Sum-rule bounds on the polarizability of H₃GeF

H₃GeF has Ge–F in that order along the threefold axis z, and one H in the yz plane. It has Ge–H = 1.54 Å, Ge–F = 1.75 Å and ∠HGeF = 107°. Ĥ is the Coulomb Hamiltonian of 6 electrons (38 more are frozen) in 6 orbitals: 10a₁² 6e⁴ of Hartree–Fock (RHF) in aug-cc-pVDZ, and the 3 virtual combinations spanning their coupled response to an electric field along x. Its rounded integrals define a finite-basis problem, not the continuum one. Energies are in Eh, with totals counted from E(RHF) = −2176.558 Eh. The Fock levels are 10a₁ −0.607 (57% on F), 6e −0.485 (59% on H), v₁ 0.160, v₂ 0.202 and v₃ 0.384. Percentages are uncertified weights of orbitals on sets of like atoms and, below, of vectors in excitations i → a of the RHF determinant (only the largest are listed).

ψ is the lowest of 92 ¹A′ states (in Cs). An excited state n, at ω above it, has strength s = |⟨n|X|ψ⟩|², where X sums the electrons' coordinates. Bound α_xx = 2Σs/ω in atomic units, from the sums m_k = Σsωᵏ, which are expectation values in ψ, and a sharp floor under ω. Bounds are rounded outwards. Widths are taken from the printed bounds; other table entries, intermediate steps and diagnostics use unrounded values.

X takes ψ into 83 excited ¹A″ states, as 60% 6e → v₁, 29% 6e → v₂ and 9.7% 10a₁ → v₃. The lowest (85% 6e → v₁) has ω ≥ Δ = 0.407. Both ψ and Δ come from an untimed diagonalization, and are then verified. The sums are m₀ = 5.86285, m₁ = 2.73962, m₂ = 1.32790 and m₃ = 0.677696. Putting every ω at Δ gives Unsöld's α_xx ≤ 2m₀/Δ = 11.726/0.407 ≈ 28.9. The mean is a₁ = m₁/m₀ = 0.46728, so by convexity α_xx ≥ 11.726/0.46728 ≈ 25.09. With the variance b₁² = m₂/m₀ − a₁² ≈ 0.00814, the worst case is a 2×2 matrix with elements a₁, b₁ and a* that has one level at Δ. That needs a* = 0.407 + 0.00814/(0.46728 − 0.407) ≈ 0.5420, so α_xx ≤ 11.726/(0.46728 − 0.00814/0.5420) ≈ 25.93. From m₃ the true element is a₂ ≈ 0.7310, and 11.726/(0.46728 − 0.00814/0.7310) > 25.705 is a lower bound again. In general the sums through m_2k fix k Lanczos steps, and α_xx = 2m₀/(a₁ − b₁²/(a₂ − b₂²/…)). As the derivatives of 1/ω alternate in sign, this is too low when cut off after a_k (Gauss), and too high when closed by the a* that puts a pole at Δ (Radau):
k | a_k | b_k | a* | α_xx ≥ | ≤ | width/middle
1 | 0.4673 | 0.09022 | 0.5420 | 25.09 | 25.93 | 3.3%
2 | 0.7310 | 0.1556 | 0.5351 | 25.705 | 25.748 | 0.17%
3 | 1.159 | 0.4730 | 0.7656 | 25.7242 | 25.7308 | 0.026%

The 3 steps take 0.3 ms. At k = 2, Gauss puts the rounded strengths 5.351 at 0.439 and 0.512 at 0.759, and Radau 2.785 at 0.407, 2.812 at 0.492 and 0.266 at 0.834. The uncertified spectrum's main lines are 1.64 at 0.408 (85% 6e → v₁), 3.71 at 0.455 (86% 6e → v₂) and 0.487 at 0.742 (95% 10a₁ → v₃). Radau's pole at Δ gives 53% of its bound, and the real level 31% of α_xx. The upper side has 42% of the unrounded slack. The oscillator strengths sum to 2m₁ = 5.48, against 6 active electrons.

For comparison, coupled Hartree–Fock with all electrons and all of aug-cc-pVDZ gives α_xx = 30.6 (uncertified). At a frequency ν < 0.407, 2/ω becomes 1/(ω − ν) + 1/(ω + ν). At k = 3, the ν² coefficient of α_xx lies in [129.25, 129.73], and α_xx(ν) in:
ν | k = 1 | k = 2 | k = 3
0.12 | [26.8, 28.1] | [27.703, 27.786] | [27.735, 27.752]
0.24 | [34.0, 37.7] | [36.21, 36.67] | [36.33, 36.47]
0.37 | [67.2, 124.5] | [85.5, 106.0] | [87.7, 97.2]

Changing Ge–F from 1.75 Å, with new orbitals:
Ge–F | Δ | m₀ | a₁ | b₁ | α_xx at k = 1 | at k = 3
1.50 Å | 0.393 | 5.896 | 0.4409 | 0.0690 | [26.74, 27.35] | [27.1630, 27.1722]
2.00 Å | 0.420 | 5.742 | 0.4904 | 0.100 | [23.41, 24.30] | [24.1241, 24.1301]
2.40 Å | 0.416 | 2.545 | 0.5456 | 0.162 | [9.32, 10.12] | [9.898, 9.932]
2.80 Å | 0.332 | 1.952 | 0.5922 | 0.310 | [6.59, 8.59] | [8.115, 8.185]

So α_xx falls at each step from 1.50 Å to 2.80 Å.